⁶⁰Cu in the p3/2–f5/2–p1/2 shell model with a surface delta force

⁶⁰Cu is modelled as one proton and three neutrons outside an inert ⁵⁶Ni core, in the finite basis of the orbits 1p3/2, 0f5/2 and 1p1/2 at ε = 0, 0.8 and 1.1 MeV. They interact only through the surface delta force −4πA δ(Ω₁₂), with all radial integrals set to 1 and A = 0.4 MeV for pairs of isospin 0 and 0.25 MeV for isospin 1. Bound the ground-state energy E, the lowest of 394 levels.

Bounds are rounded outwards (lower ones down, upper ones up). Gaps come from the printed numbers, and each set of other percentages is rounded to sum to 100%, counting any unlisted rest.

Diagonal elements of the interaction V, in MeV:
p3/2–p3/2, J = 0…3: −0.50, −0.48, −0.10, −0.48
p3/2–f5/2, J = 1…4: −1.44, −0.57, −0.30, −0.57 (T = 0) and 0, −0.09, 0, −0.29 (T = 1)
p3/2–p1/2, J = 1, 2: −0.80, −0.48 (T = 0) and 0, −0.20 (T = 1)
f5/2–f5/2, J = 0…5: −0.75, −0.65, −0.17, −0.37, −0.07, −0.57
f5/2–p1/2, J = 2, 3: −0.32, −0.80 (T = 0) and −0.30, 0 (T = 1)
p1/2–p1/2, J = 0, 1: −0.25, −0.40
Between J = 0 pairs in p3/2, f5/2, p1/2, V ≈ [−0.50, −0.61, −0.35; −0.61, −0.75, −0.43; −0.35, −0.43, −0.25].

Average over all determinants of protons (p3/2)¹, neutrons (p3/2)³. Pair counts times means of the unrounded V, isospin 0 then 1, are 1.875·(−0.480) + 4.125·(−0.167) for p3/2–p3/2. With Σε = 0, this centroid gives E ≤ −1.58.

H is the sum over 6 pairs of V + (ε₁ + ε₂)/3, whose lowest eigenvalues, with their (J, T), are at least −2.029 (1, 0), −1.169 (0, 1), −1.113 (1, 0) and −0.998 (2, 0). So E ≥ 6·(−2.029) ≥ −12.18. By Yang's bound one pair state holds at most 4·22/(2·24) = 11/6 pairs, so filling the multiplets gives E ≥ (11/2)·(−2.029) + (1/2)·(−1.169) ≥ −11.75.

Minimizing ⟨H⟩ over two-body density matrices that obey necessary conditions gives a lower bound. Coupled to good angular momentum, the matrix has 63 entries, with ⟨T²⟩ ≥ 2. D, Q and G require ⟨O†O⟩ ≥ 0 for O = aa, a†a† and a†a, and T1 and T2 require ⟨O†O + OO†⟩ ≥ 0 for a†a†a† and a†a†a, in blocks labelled by the rank and isospin of O. Where a row's optimum clearly violates a block not yet imposed, one is named. The last row gives up isospin averaging, to fix exactly Z = 1 valence proton.
conditions | blocks, largest size | E ≥ | gap | violated eigenvalue | time
D | 10, 5 | −8.74 | 477% | G(1, 0): −0.39 | 30 ms
DQ | 20, 5 | −8.74 | 477% | G(1, 0): −0.39 | 60 ms
DG | 22, 8 | −5.01 | 177% | T2(3/2, 1/2): −0.057 | 90 ms
DQG | 32, 8 | −5.01 | 177% | T2(3/2, 1/2): −0.057 | 0.1 s
+T1 | 45, 22 | −5.01 | 177% | T2(3/2, 1/2): −0.057 | 0.2 s
+T2 | 60, 66 | −4.64 | 147% | – | 0.9 s
+sharp Z | 64, 130 | −3.53 | 57% | – | 16 s
From above, Hartree–Fock (0.2 s) gives −2.01 and diagonalization (394 states, 20 ms) gives −2.82. So −3.53 ≤ E ≤ −2.82 MeV, with the lower bound from the +sharp Z row, whose own certificate isn't printed. Gaps to that upper bound are shares of 1.24 MeV, the trial state's gain below the centroid.

In the trial state, the DQG certificate's squares make up its gap of 2.19 MeV (G 52%, D 48%). Of its 12 G blocks, these matter most. Listed, from unrounded values, are the lowest eigenvalue at the DQ optimum, the MeV lost if the block is dropped, its squares' value in the trial state, and the main transitions in its leading square.
block | eigenvalue | loss | value | transitions
(1, 0) | −0.39 | 1.6 | 0.68 | 43% f5/2→p3/2, 27% f5/2→f5/2, 19% p1/2→p1/2
(3, 0) | −0.37 | 0.15 | 0.28 | 53% f5/2→p3/2, 32% f5/2→f5/2, 11% p3/2→p3/2
(2, 0) | −0.28 | 0.031 | 0.10 | 36% p1/2→p3/2, 34% f5/2→p1/2, 17% p1/2→f5/2

The orbits' occupations (uncertified), and the number of pairs in the fullest J = 0 isotriplet, with I the total spin:
optimum | p3/2 | f5/2 | p1/2 | pairs | ⟨I²⟩
DQ | 1.92 | 1.65 | 0.43 | 4.00 | −39.9
DQG | 1.99 | 1.51 | 0.49 | 0.43 | 0.2
+T1 | 1.99 | 1.51 | 0.49 | 0.43 | 0.2
+T2 | 2.12 | 1.44 | 0.44 | 0.78 | 0.4
Hartree–Fock | 2.96 | 0.69 | 0.35 | 0.39 | 14.9
diagonalization | 2.45 | 1.19 | 0.35 | 0.76 | 2.0

With ⟨H⟩ ≤ −2.82 added, the last rung proves that the lowest state has, on average, 1.10 to 3.65 nucleons in p3/2, 0.18 to 2.52 in f5/2 and 0.00 to 1.35 in p1/2. So p3/2 holds at least 0.35 fewer than the 4 of simple filling.